Bounds without integrals for a well with exponential walls

(a) A particle on the line has H = −d²/dx² + V with V = (1/4)e^(−2x) + e^(−x) + 2e^(2x) (ħ²/2m = 1). E₀ is its lowest energy. Enclose E₀ between the extremes of local energies.
(b) As in (a), with V = (1/2)e^(−2x) + e^(−x) + 2e^(2x).
(c) As in (a), with V = e^(−2x) + e^(−x) + 2e^(2x).

Bounds are rounded outwards (lower ones down, upper ones up). Gaps and percentages come from the rounded numbers as printed.

(a) Put y = e^(−x) > 0, so that y′ = −y and V = y²/4 + y + 2/y².

The positive function φ = exp(−∫W dx) has the local energy U = Hφ/φ = V + W′ − W². Barta's inequality gives E₀ ≥ inf U. If φ has finite energy, its energy is an average of U, so E₀ ≤ sup U too.

With W = by + a/y, U = (1/4 − b²)y² + (1 − b)y − 2ab + a/y + (2 − a²)/y², and inf U is largest near a = 1.25 and b = −0.500. For W = 1/y − y/2,
  W′ = y/2 + 1/y and W² = y²/4 − 1 + 1/y²
  U = 3y/2 + 1 + 1/y + 1/y²
  y²(U − 17/4) = 3y³/2 − 13y²/4 + y + 1 = (y − 4/3)²(3y/2 + 1/2) + (1/4)(y − 2/3)² ≥ 0
so E₀ ≥ 17/4 = 4.25.

The same form can make sup U small instead. For W = 38/(25y) − 4y/5,
  W′ = 4y/5 + 38/(25y) and W² = 16y²/25 − 304/125 + 1444/(625y²)
  U = −39y²/100 + 9y/5 + 304/125 + 38/(25y) − 194/(625y²)
  y²(31/6 − U) = 39y⁴/100 − 9y³/5 + 2051y²/750 − 38y/25 + 194/625 = (39/100)(y² − 30y/13 + 4/5)² + (1/38)(y − 38/25)² + 688y²/92625 ≥ 0
so E₀ ≤ 31/6 < 5.17. Here W runs from −∞ to ∞, so φ decays at both ends.

With W = ky + b + a/y, U = (1/4 − k²)y² + (−2bk − k + 1)y − 2ak − b² + (a − 2ab)/y + (2 − a²)/y², and inf U is largest near a = 1.41, b = −0.315 and k = −0.500. For W = −y/2 − 1/3 + 4/(3y),
  W′ = y/2 + 4/(3y) and W² = y²/4 + y/3 − 11/9 − 8/(9y) + 16/(9y²)
  U = 7y/6 + 11/9 + 20/(9y) + 2/(9y²)
  y²(U − 9/2) = 7y³/6 − 59y²/18 + 20y/9 + 2/9 = (7/6)y(y − 3/2)² + (2/9)(y − 1)² + y/24 ≥ 0
so E₀ ≥ 9/2 = 4.5.

The same form can make sup U small instead. For W = −7y/10 − 9/40 + 33/(20y),
  W′ = 7y/10 + 33/(20y) and W² = 49y²/100 + 63y/200 − 723/320 − 297/(400y) + 1089/(400y²)
  U = −6y²/25 + 277y/200 + 723/320 + 957/(400y) − 289/(400y²)
  y²(509/100 − U) = 6y⁴/25 − 277y³/200 + 4529y²/1600 − 957y/400 + 289/400 = (6/25)(y² − 277y/96 + 5/3)² + (1247/38400)(y − 1616/1247)² + 647/498800 ≥ 0
so E₀ ≤ 509/100 = 5.09. Here W runs from −∞ to ∞, so φ decays at both ends.

So 4.50 ≤ E₀ ≤ 5.09, a gap of 28% of the zero-point energy (2.13). Numerically (uncertified) E₀ ≈ 5.036. On the same scale the lower bounds 4.25 and 4.50 miss it by 37% and 25%, and the upper bounds 5.17 and 5.09 by 6.3% and 2.5%.

(b) Put y = e^(−x) > 0, so that y′ = −y and V = y²/2 + y + 2/y².

With W = a/y, U = y²/2 + y + a/y + (2 − a²)/y², and inf U is largest near a = 0.609. For W = 1/y,
  W′ = 1/y and W² = 1/y²
  U = y²/2 + y + 1/y + 1/y²
  y²(U − 13/4) = y⁴/2 + y³ − 13y²/4 + y + 1 = y(y − 1)²(y/2 + 2) + (1/4)(y − 2)² ≥ 0
so E₀ ≥ 13/4 = 3.25.

With W = by + a/y, U = (1/2 − b²)y² + (1 − b)y − 2ab + a/y + (2 − a²)/y², and inf U is largest near a = 1.30 and b = −0.707. For W = 4/(3y) − 2y/3,
  W′ = 2y/3 + 4/(3y) and W² = 4y²/9 − 16/9 + 16/(9y²)
  U = y²/18 + 5y/3 + 16/9 + 4/(3y) + 2/(9y²)
  y²(U − 91/18) = y⁴/18 + 5y³/3 − 59y²/18 + 4y/3 + 2/9 = (y − 1)²(y²/18 + 16y/9 + 2/9) ≥ 0
so E₀ ≥ 91/18 > 5.05.

The same form can make sup U small instead. For W = 38/(25y) − y,
  W′ = y + 38/(25y) and W² = y² − 76/25 + 1444/(625y²)
  U = −y²/2 + 2y + 76/25 + 38/(25y) − 194/(625y²)
  y²(29/5 − U) = y⁴/2 − 2y³ + 69y²/25 − 38y/25 + 194/625 = (y − 3/2)²[(1/2)(y − 1/2)² + 1/100] + y/100 + 133/20000 ≥ 0
so E₀ ≤ 29/5 = 5.8. Here W runs from −∞ to ∞, so φ decays at both ends.

So 5.05 ≤ E₀ ≤ 5.80, a gap of 31% of the zero-point energy (2.39). Numerically (uncertified) E₀ ≈ 5.698. On the same scale the lower bounds 3.25 and 5.05 miss it by 102% and 27%, and the upper by 4.3%.

(c) Put y = e^(−x) > 0, so that y′ = −y and V = y² + y + 2/y².

With W = ay, U = (1 − a²)y² + (1 − a)y + 2/y², and inf U is largest near a = −0.462. For W = −y,
  W′ = y and W² = y²
  U = 2y + 2/y²
  y²(U − 15/4) = 2y³ − 15y²/4 + 2 = (y − 5/4)²(2y + 5/4) + 3/64 ≥ 0
so E₀ ≥ 15/4 = 3.75.

With W = by + a/y, U = (1 − b²)y² + (1 − b)y − 2ab + a/y + (2 − a²)/y², and inf U is largest near a = 1.35 and b = −1.00. For W = 4/(3y) − y,
  W′ = y + 4/(3y) and W² = y² − 8/3 + 16/(9y²)
  U = 2y + 8/3 + 4/(3y) + 2/(9y²)
  y²(U − 37/6) = 2y³ − 7y²/2 + 4y/3 + 2/9 = 2y(y − 1)² + (1/2)(y − 2/3)² ≥ 0
so E₀ ≥ 37/6 > 6.16.

The same form can make sup U small instead. For W = 3/(2y) − 5y/4,
  W′ = 5y/4 + 3/(2y) and W² = 25y²/16 − 15/4 + 9/(4y²)
  U = −9y²/16 + 9y/4 + 15/4 + 3/(2y) − 1/(4y²)
  y²(27/4 − U) = 9y⁴/16 − 9y³/4 + 3y² − 3y/2 + 1/4 = (9/16)(y² − 2y + 2/3)² ≥ 0
so E₀ ≤ 27/4 = 6.75. Here W runs from −∞ to ∞, so φ decays at both ends.

So 6.16 ≤ E₀ ≤ 6.75, a gap of 22% of the zero-point energy (2.72). Numerically (uncertified) E₀ ≈ 6.685. On the same scale the lower bounds 3.75 and 6.16 miss it by 108% and 19%, and the upper by 2.4%.